Testing nine moments of four fermion modes

The c are fermion operators, and n = c†c. Does any state have these means?
  (a) ⟨n₁⟩ = 0.6, ⟨n₃⟩ = 0.5, ⟨n₄⟩ = 0.8, ⟨n₁n₃⟩ = 0.1, ⟨n₁n₄⟩ = 0, ⟨n₂n₃⟩ = 0.3, ⟨n₁c†₂c₃⟩ = −0.2, ⟨n₄c†₁c₃⟩ = 0, ⟨n₄c†₂c₃⟩ = 0.4
  (b) ⟨n₁⟩ = 0.5, ⟨n₃⟩ = 0.34, ⟨n₄⟩ = 0.5, ⟨n₁n₃⟩ = 0.1, ⟨n₁n₄⟩ = 0.04, ⟨n₂n₃⟩ = 0.24, ⟨n₁c†₂c₃⟩ = −0.2, ⟨n₄c†₁c₃⟩ = 0.1, ⟨n₄c†₂c₃⟩ = 0.2
  (c) ⟨n₁⟩ = 0.9, ⟨n₃⟩ = 0.5, ⟨n₄⟩ = 0.4, ⟨n₁n₃⟩ = 0.4, ⟨n₁n₄⟩ = 0.4, ⟨n₂n₃⟩ = 0.1, ⟨n₁c†₂c₃⟩ = 0.2, ⟨n₄c†₁c₃⟩ = 0, ⟨n₄c†₂c₃⟩ = 0
  (d) ⟨n₁⟩ = 0.85, ⟨n₃⟩ = 0.3, ⟨n₄⟩ = 0.25, ⟨n₁n₃⟩ = 0.3, ⟨n₁n₄⟩ = 0.25, ⟨n₂n₃⟩ = 0.15, ⟨n₁c†₂c₃⟩ = −0.1, ⟨n₄c†₁c₃⟩ = 0.15, ⟨n₄c†₂c₃⟩ = 0.15

(a) For A = x₁·n₁ + x₂·c†₂c₃ + x₃·c†₃c₁ + x₄·n₄ with real x, every state has ⟨A†A⟩ = xᵀMx ≥ 0 (the G condition). Here Mᵢⱼ is the real part of ⟨Oᵢ†Oⱼ⟩, for the operators O in A. The given means are real, so the adjoint of each operator has the same mean:
  M₁₁ = ⟨n₁⟩; M₁₂ = ⟨n₁c†₂c₃⟩; M₁₃ = 0; M₁₄ = ⟨n₁n₄⟩
  M₂₂ = ⟨n₃⟩ − ⟨n₂n₃⟩; M₂₃ = 0; M₂₄ = ⟨n₄c†₂c₃⟩
  M₃₃ = ⟨n₁⟩ − ⟨n₁n₃⟩; M₃₄ = ⟨n₄c†₁c₃⟩
  M₄₄ = ⟨n₄⟩
With the given numbers, M = [[0.6, −0.2, 0, 0], [−0.2, 0.2, 0, 0.4], [0, 0, 0.5, 0], [0, 0.4, 0, 0.8]]. No principal 2 × 2 minor is negative. Completing squares,
  10xᵀMx = 5x₃² + 2(x₂ + 2x₄)² + (2/3)(3x₁ − x₂)² − (2/3)x₂².

The squared forms are independent, so a negative coefficient makes xᵀMx negative for some x, and no state has these means. For example, A = n₁ − n₄ + 2c†₂c₃ demands ⟨n₁⟩ + 4⟨n₃⟩ + ⟨n₄⟩ − 2⟨n₁n₄⟩ − 4⟨n₂n₃⟩ + 4⟨n₁c†₂c₃⟩ − 4⟨n₄c†₂c₃⟩ ≥ 0, but 0.6 + 4·0.5 + 0.8 − 4·0.3 + 4·(−0.2) − 4·0.4 = −0.2.

(b) With the given numbers, M = [[0.5, −0.2, 0, 0.04], [−0.2, 0.1, 0, 0.2], [0, 0, 0.4, 0.1], [0.04, 0.2, 0.1, 0.5]]. Completing squares,
  50xᵀMx = (5/4)(4x₃ + x₄)² + 5(−2x₁ + x₂ + 2x₄)² + (1/5)(5x₁ + 22x₄)² − (1861/20)x₄².

No state has these means: A = n₁ − n₄ + 2c†₂c₃ demands ⟨n₁⟩ + 4⟨n₃⟩ + ⟨n₄⟩ − 2⟨n₁n₄⟩ − 4⟨n₂n₃⟩ + 4⟨n₁c†₂c₃⟩ − 4⟨n₄c†₂c₃⟩ ≥ 0, but 0.5 + 4·0.34 + 0.5 − 2·0.04 − 4·0.24 + 4·(−0.2) − 4·0.2 = −0.28.

(c) With the given numbers, M = [[0.9, 0.2, 0, 0.4], [0.2, 0.4, 0, 0], [0, 0, 0.5, 0], [0.4, 0, 0, 0.4]]. Completing squares,
  10xᵀMx = 5x₃² + 4(x₁ + x₄)² + (x₁ + 2x₂)² + 4x₁².

No square has a negative coefficient, which proves nothing by itself. But the means are those of −|1100⟩ − 2|1010⟩ + 2|1001⟩ − |0110⟩ (created in the order of the modes), of squared norm 10.

(d) With the given numbers, M = [[0.85, −0.1, 0, 0.25], [−0.1, 0.15, 0, 0.15], [0, 0, 0.55, 0.15], [0.25, 0.15, 0.15, 0.25]]. Completing squares,
  20xᵀMx = (1/11)(11x₃ + 3x₄)² + (1/3)(−2x₁ + 3x₂ + 3x₄)² + (1/143)(77x₁ + 13x₄)² − (1006/39)x₁².

No state has these means: A = n₁ − 2n₄ + 2c†₂c₃ + c†₃c₁ demands 2⟨n₁⟩ + 4⟨n₃⟩ + 4⟨n₄⟩ − ⟨n₁n₃⟩ − 4⟨n₁n₄⟩ − 4⟨n₂n₃⟩ + 4⟨n₁c†₂c₃⟩ − 4⟨n₄c†₁c₃⟩ − 8⟨n₄c†₂c₃⟩ ≥ 0, but 2·0.85 + 4·0.3 + 4·0.25 − 0.3 − 4·0.25 − 4·0.15 + 4·(−0.1) − 4·0.15 − 8·0.15 = −0.2.